Anticommutation bounds for the Kitaev model in a field on a trivalent cage of 6 quadrilaterals, 2 pentagons and 2 heptagons

With Pauli matrices X, Y, Z on 16 sites, H is the sum of
XᵢXⱼ on i–j = 1–6, 2–5, 3–14, 4–12, 7–8, 9–15, 10–11, 13–16
YᵢYⱼ on i–j = 1–8, 2–3, 4–5, 6–7, 9–10, 11–12, 13–14, 15–16
ZᵢZⱼ on i–j = 1–2, 3–4, 5–6, 7–10, 8–9, 11–16, 12–13, 14–15
−Zᵢ on every site
Bound its lowest eigenvalue E₀.

Bounds, including those on the stars' eigenvalues, are rounded outwards (lower ones down, upper ones up). Percentages come from the printed bounds.

The 40 terms alone give E₀ ≥ −40×1 = −40. If strings P anticommute in pairs, (Σ cP)² = Σ c². Split H into such groups, and add up their minima:
  X₁X₆ + Y₁Y₈ − Z₁ ≥ −√3
  X₂X₅ + Y₂Y₃ + Z₁Z₂ ≥ −√3
  X₃X₁₄ + Y₁₃Y₁₄ + Z₁₄Z₁₅ ≥ −√3
  X₄X₁₂ + Y₄Y₅ + Z₃Z₄ ≥ −√3
  X₇X₈ + Y₆Y₇ + Z₇Z₁₀ ≥ −√3
  X₉X₁₅ + Y₉Y₁₀ + Z₈Z₉ ≥ −√3
  X₁₀X₁₁ + Y₁₁Y₁₂ − Z₁₁ ≥ −√3
  X₁₃X₁₆ + Y₁₅Y₁₆ + Z₁₁Z₁₆ ≥ −√3
  the 16 terms left, one by one, ≥ −16
So E₀ ≥ −8×√3 − 16×1 ≥ −29.857.

Halving some terms between two groups does better:
  0.5X₁X₆ + 0.5Y₁Y₈ − Z₁ ≥ −√1.5
  0.5X₁X₆ + 0.5Y₆Y₇ + Z₅Z₆ ≥ −√1.5
  0.5X₂X₅ + 0.5Y₂Y₃ − Z₂ ≥ −√1.5
  0.5X₂X₅ + 0.5Y₄Y₅ − Z₅ ≥ −√1.5
  0.5X₃X₁₄ + 0.5Y₂Y₃ + Z₃Z₄ ≥ −√1.5
  0.5X₃X₁₄ + 0.5Y₁₃Y₁₄ − Z₁₄ ≥ −√1.5
  0.5X₄X₁₂ + 0.5Y₄Y₅ − Z₄ ≥ −√1.5
  0.5X₄X₁₂ + 0.5Y₁₁Y₁₂ + Z₁₂Z₁₃ ≥ −√1.5
  0.5X₇X₈ + 0.5Y₁Y₈ + Z₈Z₉ ≥ −√1.5
  0.5X₇X₈ + 0.5Y₆Y₇ − Z₇ ≥ −√1.5
  0.5X₉X₁₅ + 0.5Y₉Y₁₀ − Z₉ ≥ −√1.5
  0.5X₉X₁₅ + 0.5Y₁₅Y₁₆ + Z₁₄Z₁₅ ≥ −√1.5
  0.5X₁₀X₁₁ + 0.5Y₉Y₁₀ − Z₁₀ ≥ −√1.5
  0.5X₁₀X₁₁ + 0.5Y₁₁Y₁₂ + Z₁₁Z₁₆ ≥ −√1.5
  0.5X₁₃X₁₆ + 0.5Y₁₃Y₁₄ − Z₁₃ ≥ −√1.5
  0.5X₁₃X₁₆ + 0.5Y₁₅Y₁₆ − Z₁₆ ≥ −√1.5
  the 8 terms left, one by one, ≥ −8
So E₀ ≥ −16×√1.5 − 8×1 ≥ −27.596.

Or split H into stars, each with the field on a site and half of each of its bonds. Their lowest eigenvalues are at least −1.659 for {1…16}, so E₀ ≥ −26.544.

From above, take a stabilizer state with Z₂ = Z₄ = Z₅ = Z₉ = Z₁₀ = Z₁₁ = Z₁₂ = Z₁₅ = +1 and X₃X₁₄ = X₁₃X₁₆ = Y₁Y₈ = Y₆Y₇ = −1. The other 28 terms average 0, as each anticommutes with one of these (X₁X₆ with Y₁Y₈, X₂X₅ with Z₂, X₄X₁₂ with Z₄, X₇X₈ with Y₁Y₈, X₉X₁₅ with Z₉, X₁₀X₁₁ with Z₁₀, Y₂Y₃ with Z₂, Y₄Y₅ with Z₄, …). So E₀ ≤ −12×1 = −12.

A Lanczos vector on 65,536 states certifies E₀ ≤ −16.05680. Relative to that upper bound, the groups are 72% off, the stars 65% and the stabilizer state 25%. A moment bound minimizes ⟨H⟩ requiring only ⟨O†O⟩ ≥ 0, for O in the span of 1 and:
  the 48 single Paulis (280 moments after symmetry): E₀ ≥ −24.649, 54% off
  the 40 terms, knowing only which anticommute (Lovász): E₀ ≥ −26.533, 65% off
  the terms, with their true products (716 moments, 0.2 s): E₀ ≥ −17.373, 8.2% off
  + all strings on a site or bond (4910 moments, 30 s): E₀ ≥ −16.637, 3.6% off

Uncertified means of each type of term:
term | Lovász | last relaxation | a ground state
XX | −0.302 | −0.588 | −0.566
YY | −0.302 | −0.583 | −0.545
ZZ | −0.905 | −0.088 | 0.068
Z | 0.905 | 0.410 | 0.482